Random pinning in a harmonic three-dimensional Lieb lattice: the zero-point energy

Atoms of mass 1 (A) and 3 (B) on the infinite three-dimensional Lieb lattice (A sites at the corners of cubes and B sites on their edges) have one displacement x each. An A site (1/4 of all) has 6 neighbours, and a B site has 2 neighbours. A bond costs ½K(x_i − x_j)², with K = 1, and each site has a tether x². Independently, with probability 1/4, each tether has its stiffness multiplied by 16.
Bound the quantum ground-state energy per atom, e, with ħ = 1.

Bounds and ranges, including those in percent, are rounded outwards (lower ends down, upper ends up). Gaps and other percentages come from the printed bounds.

Let ξ = 1 or 16 be the factor on a tether's stiffness, so that ξ_k = ⟨ξᵏ⟩ = 19/4, 259/4, 4099/4, 65539/4. With D the force-constant matrix in mass-weighted coordinates, e = ½ tr √D per atom. This is 0.776228 to 0.776229 if every ξ = 1, and 2.032356 to 2.032357 if every ξ = 16. It is jointly concave in the ξ's and, as a trace norm, jointly convex in their square roots. By Jensen's inequality, the uniform crystal with ξ = 19/4 gives e ≤ 1.224, and that with ξ = 49/16 = ⟨√ξ⟩² gives e ≥ 1.048. Raising one ξ lowers D^(−1/2), and with it the slope of e in any other, so e is also concave in the probability. Two pure domains thus give e ≥ 3/4 × 0.776228 + 1/4 × 2.032356 ≥ 1.090.

At most μ₀ = 1 mode per atom can have ω > 0. The moments μ_k = tr Dᵏ per atom are sums over closed walks on the atoms. Staying has the weight (6 + 2ξ)/m on A and (2 + 2ξ)/m on B, and stepping along a bond −K/m. Using one tether j times brings a factor ξ_j:
μ₁ = 2 + ξ₁ = 27/4
μ₂ = 31/3 + (20/3)ξ₁ + (4/3)ξ₂ = 385/3
μ₃ = 578/9 + (176/3)ξ₁ + (56/3)ξ₂ + (20/9)ξ₃ = 34459/9
μ₄ = 10999/27 + (13312/27)ξ₁ + (2032/9)ξ₂ + (8/3)ξ₁² + (1312/27)ξ₃ + (112/27)ξ₄ = 7300271/54

Now 2e sums ω over the modes, and μ_k sums ω²ᵏ. By Hölder's inequality, e ≤ ½√(μ₀μ₁) ≤ 1.2991 and e ≥ ½√(μ₁³/μ₂) ≥ 0.7740. Polynomials that are nonnegative for ω ≥ 0 and have no odd power beyond ω, summed over the modes, do better:
(ω − 2)²(ω − 6)²(ω² + 16ω + 76) = ω⁶ − 92ω⁴ + 3760ω² − 12288ω + 10944 ≥ 0, so 24576e ≤ 10944μ₀ + 3760μ₁ − 92μ₂ + μ₃, or e ≤ 1.1535.
ω(ω − 3)²(ω − 6)²(11ω³ + 198ω² + 1251ω + 2916) = 11ω⁸ − 1026ω⁶ + 33291ω⁴ − 539460ω² + 944784ω ≥ 0, so 1889568e ≥ 539460μ₁ − 33291μ₂ + 1026μ₃ − 11μ₄, or e ≥ 0.9580.

Such polynomials with n double roots need the moments up to μ_2n, and the best roots are Gauss nodes. The moments are exact, from an expansion in the fluctuations of ξ with the listed number of terms.
n | μ_2n/μ_(2n−1) | terms | e ≥ | e ≤ | gap/upper bound | seconds from n − 1 to n
2 | 35.3 | 44 | 0.961 | 1.152 | 17% | 0.003
3 | 37.8 | 148 | 1.058 | 1.095 | 3.4% | 0.004
4 | 38.0 | 476 | 1.09086 | 1.09166 | 0.073% | 0.006
5 | 38.1 | 1436 | 1.09103 | 1.09162 | 0.054% | 0.01
6 | 38.1 | 4340 | 1.09123 | 1.09156 | 0.030% | 0.03
8 | 38.1 | 38428 | 1.091530 | 1.091534 | 0.00037% | 0.3
In all, 1.091530 ≤ e ≤ 1.091534.

The random mixture lies 0.116% to 0.117% above two pure domains. At other probabilities, with n = 11:
probability | μ₁ | μ₂ | e ≥ | e ≤ | excess over domains
0.1 | 4.5 | 187/3 | 0.902459 | 0.902460 | 0.068% to 0.069%
0.5 | 10.5 | 715/3 | 1.405956 | 1.405957 | 0.118% to 0.119%
0.75 | 14.25 | 1045/3 | 1.719550 | 1.719551 | 0.071% to 0.072%
0.9 | 16.5 | 1243/3 | 1.907325 | 1.907326 | 0.030% to 0.031%